Stretching zero-point energy of thionyl fluoride

Consider the 3 bonds of thionyl fluoride (SMILES O=S(F)F), leaving out all other motion: 1 is O–S (1.424 Å, a = 2.18 Å⁻¹); 2 and 3 are S–F (1.606 Å, a = 2.02 Å⁻¹). With Δrᵢ a bond's extension and aᵢ its Morse parameter, let xᵢ = aᵢΔrᵢ ∈ ℝ, pᵢ = −i∂/∂xᵢ and yᵢ = 1 − exp(−xᵢ). Wilson's kinetic matrix and B3LYP/def2-TZVPP force constants, rounded and without couplings under 0.4%, give symmetric matrices g and f. In cm⁻¹, H = p·gp + y·fy, with

p·gp = 7.51p₁² + 5.77(p₂² + p₃²) − 1.3(p₁p₂ + p₁p₃) − 0.23p₂p₃,
y·fy = 60100y₁² + 23600(y₂² + y₃²) + 3800(y₁y₂ + y₁y₃) + 4600y₂y₃.

Bound its lowest eigenvalue E. All claims are about this model, not about experiment.

Bounds, including any figure marked "at least", are rounded outwards (lower ones down, upper ones up); within lower bounds, ε and d·η/2 are rounded up, and the bonds' energies down, while the full N is shrunk slightly. The percentages below come from the printed numbers.

Uncoupled, each bond would be a Morse oscillator with energy √(gᵢᵢfᵢᵢ) − gᵢᵢ/4, in all 669.949 + 2·367.572 = 1405.093. Since |2gᵢⱼpᵢpⱼ| ≤ ε(gᵢᵢpᵢ² + gⱼⱼpⱼ²) for ε = |gᵢⱼ|/√(gᵢᵢgⱼⱼ), and likewise for f, paying for the cross terms leaves the shares (0.802, 0.881, 0.881) of the gᵢᵢ and (0.898, 0.851, 0.851) of the fᵢᵢ. So E ≥ 568.63 + 2·318.24 = 1205.11, and with one quantum in bond 2 the next level is at least 1833.98.

Completing a square with any vector field F(x) gives p·gp ≥ div F − F·g⁻¹F. Take F = N(y − η) for a matrix N with diagonal d, so that div F = Σdᵢ(1 − yᵢ), and put η = f⁻¹d/2. What remains is a quadratic form, and

E ≥ tr N − d·η/2 whenever f − Nᵀg⁻¹N ⪰ 0.

For N = diag(655, 354, 354) that matrix has the pivots 1810, 14.6, 9.36, and E ≥ 1363 − 3.94. The choice N = √(gf) makes the matrix vanish. Its trace is half the sum of the harmonic frequencies 708.1, 757.7, 1340.7, which before their rounding is at least 1403.228. It has d = (669.89, 366.67, 366.67) and η = (0.00515, 0.00670, 0.00670), whose unrounded values give d·η/2 ≤ 4.182. A rounded version that passes the test exactly is N = [669.88, −2.45, −2.45; −26.99, 366.66, 12.62; −26.99, 12.62, 366.66], which gives 1399.018.

From above, take the product of exp(−bᵢ(1 − mᵢ)xᵢ + bᵢyᵢ), with b = (89.46, 63.95, 63.95) and means ⟨y⟩ = m = (0.00516, 0.00675, 0.00675). Its energy is 700.69 (kinetic) + 700.72 (variances) + 4.23 (m·fm). Ritz's method multiplies it by polynomials in y. Each distance below is to the best opposite bound, 1399.06169 or 1399.06193, relative to the anharmonic correction 4.182.

method | bound | distance | time
N diagonal | ≥ 1359.06 | 957% | 30 ms
N full (9 entries) | ≥ 1399.046 | 0.38% | 3 ms
degree 0 (1 function) | ≤ 1405.7 | 159% | 20 ms
degree 2 (10 functions) | ≤ 1399.138 | 1.8% | 20 ms
degree 4 (35 functions) | ≤ 1399.0632 | 0.036% | 20 ms
degree 6 (84 functions) | ≤ 1399.06193 | 0.0057% | 30 ms

Temple's inequality, with the variance 0.09954 at degree 6 and the next level's bound 1833.98, gives E ≥ 1399.06169. That beats the full N. So 1399.06169 ≤ E ≤ 1399.06193 for thionyl fluoride, and the uncoupled value is too high by at least 6.0.

Forcing some entries of N to zero, and maximizing its trace again, shows what the 2 kinds of pair with the largest |NᵢⱼNⱼᵢ| are worth; the loss is the fall in the lower bound. Couplings are relative to the geometric mean of the diagonal, and the correlation of the y's is the Ritz state's.

pairs | bonds | in g | in f | correlation | loss
(2,3) | S–F, S–F | −0.020 | 0.097 | −0.059 | 23
(1,2) (1,3) | O–S, S–F | −0.099 | 0.050 | −0.069 | 37

Gaps and ratios use the printed bounds unless stated. Intermediate decimals and uncertified values are each rounded from full precision. The final lower bound is from Temple's inequality. The rounded N that is printed proves less.